Certified correlations of a spin-½ Heisenberg strip with five sites, two squares and one pendant spin per cell

Each cell n ∈ ℤ has spins aₙ, bₙ, cₙ, dₙ and fₙ of length ½ (ħ = 1), and

H = Σₙ [−aₙ·bₙ + aₙ·cₙ + cₙ·aₙ₊₁ + aₙ·dₙ + dₙ·aₙ₊₁ + cₙ·fₙ + fₙ·cₙ₊₁].

Bound the mean of O = aₙ·dₙ, averaged over n, in every ground state, and then other correlations.

Bounds are rounded outwards (lower ones down, upper ones up). Widths come from the printed bounds.

The spectrum of O runs from −0.75 to 0.25. A matrix-product state of bond dimension χ = 48 has energy at most U = −2.3528 per cell. A ground state of H is a trial state for H + tΣₙO, so if that operator's energy is at least L(t), then t⟨O⟩ ≥ L(t) − U.

For t = 2, that operator is the sum of the translates of

K = −a₂·b₂ + a₂·c₂ + c₂·a₃ + 3 a₂·d₂ + 0.46 d₁·a₂ + 0.54 d₂·a₃ + c₂·f₂ + f₁·c₂.

The lowest sectors of K begin at −3.624 for total spin 0, −3.7612 for 1 and −3.665 for 2. So ⟨O⟩ ≥ (−3.762 + 2.3528)/2 ≥ −0.705.

For t = −1, take

K = −a₂·b₂ + a₂·c₂ + c₂·a₃ + 0.7 d₁·a₂ + 0.3 d₂·a₃ + c₂·f₂ + f₁·c₂.

The lowest sectors of K begin at −2.058 for total spin 0, −2.2124 for 1 and −2.009 for 2. So ⟨O⟩ ≤ (−2.213 + 2.3528)/(−1) ≤ −0.139.

Averaged over translations, any state's density matrix on the consecutive sites f₁, a₂, b₂, c₂, d₂, f₂, a₃, b₃, c₃, d₃, f₃ (written f₁…f₃) has equal marginals on its first and last six spins. Minimizing the energy over all such matrices, at round values of t picked with hindsight from the optimization below, gives:

t | L(t) | ⟨O⟩
−2 | −2.104 | ≤ −0.124
−1 | −2.128 | ≤ −0.224
−0.5 | −2.243 | ≤ −0.219
0.5 | −2.644 | ≥ −0.583
1 | −2.907 | ≥ −0.555
2 | −3.511 | ≥ −0.580

With t optimized for each side, and shown rounded, the interval closes as follows. Each row rests on separate certificates, which are not printed. Widths are fractions of the operator's spectral range.

best cluster tried of each length, by L(0) | L(0) | best t (lower, upper) | ⟨O⟩ | width | time
f₁…a₃ | −2.611 | 2.77, −1.166 | −0.681 to −0.075 | 61% | 0.05 s
d₁…a₃ | −2.532 | 2.08, −1.107 | −0.663 to −0.145 | 52% | 0.08 s
d₁…b₃ | −2.501 | 1.66, −1.004 | −0.645 to −0.159 | 49% | 0.1 s
c₁…b₃ | −2.453 | 1.25, −0.87 | −0.595 to −0.196 | 40% | 0.4 s
f₁…f₃ | −2.419 | 0.97, −0.7383 | −0.554 to −0.236 | 32% | 2 s

Without any U, f₁…f₃ allows −0.75 to 0.25; with U = −1.74999 (χ = 1), −0.749 to 0.168; with U = −2.046 (χ = 2), −0.708 to 0.023; with U = −2.317 (χ = 4), −0.586 to −0.191.

The same method bounds other means. The last two columns, from the density matrix that gives L(0) and from the trial state, are uncertified.

operator | spectral range | proved on f₁…f₃ | width | at L(0) | trial state
aₙ·bₙ | 1 | 0.090 to 0.25 | 16% | 0.207 | 0.216
aₙ·cₙ | 1 | −0.415 to −0.153 | 26% | −0.287 | −0.291
aₙ·dₙ | 1 | −0.554 to −0.236 | 32% | −0.404 | −0.383
cₙ·fₙ | 1 | −0.576 to −0.213 | 36% | −0.398 | −0.395
bₙ·cₙ | 1 | −0.363 to −0.012 | 35% | −0.194 | −0.206
dₙ·fₙ | 1 | −0.409 to −0.049 | 36% | −0.231 | −0.225
fₙ·aₙ₊₁ | 1 | 0.128 to 0.25 | 12% | 0.217 | 0.222
bₙ·dₙ | 1 | −0.466 to −0.041 | 43% | −0.271 | −0.278
fₙ·bₙ₊₁ | 1 | −0.017 to 0.249 | 27% | 0.190 | 0.207

The sign of ⟨fₙ·bₙ₊₁⟩ stays open.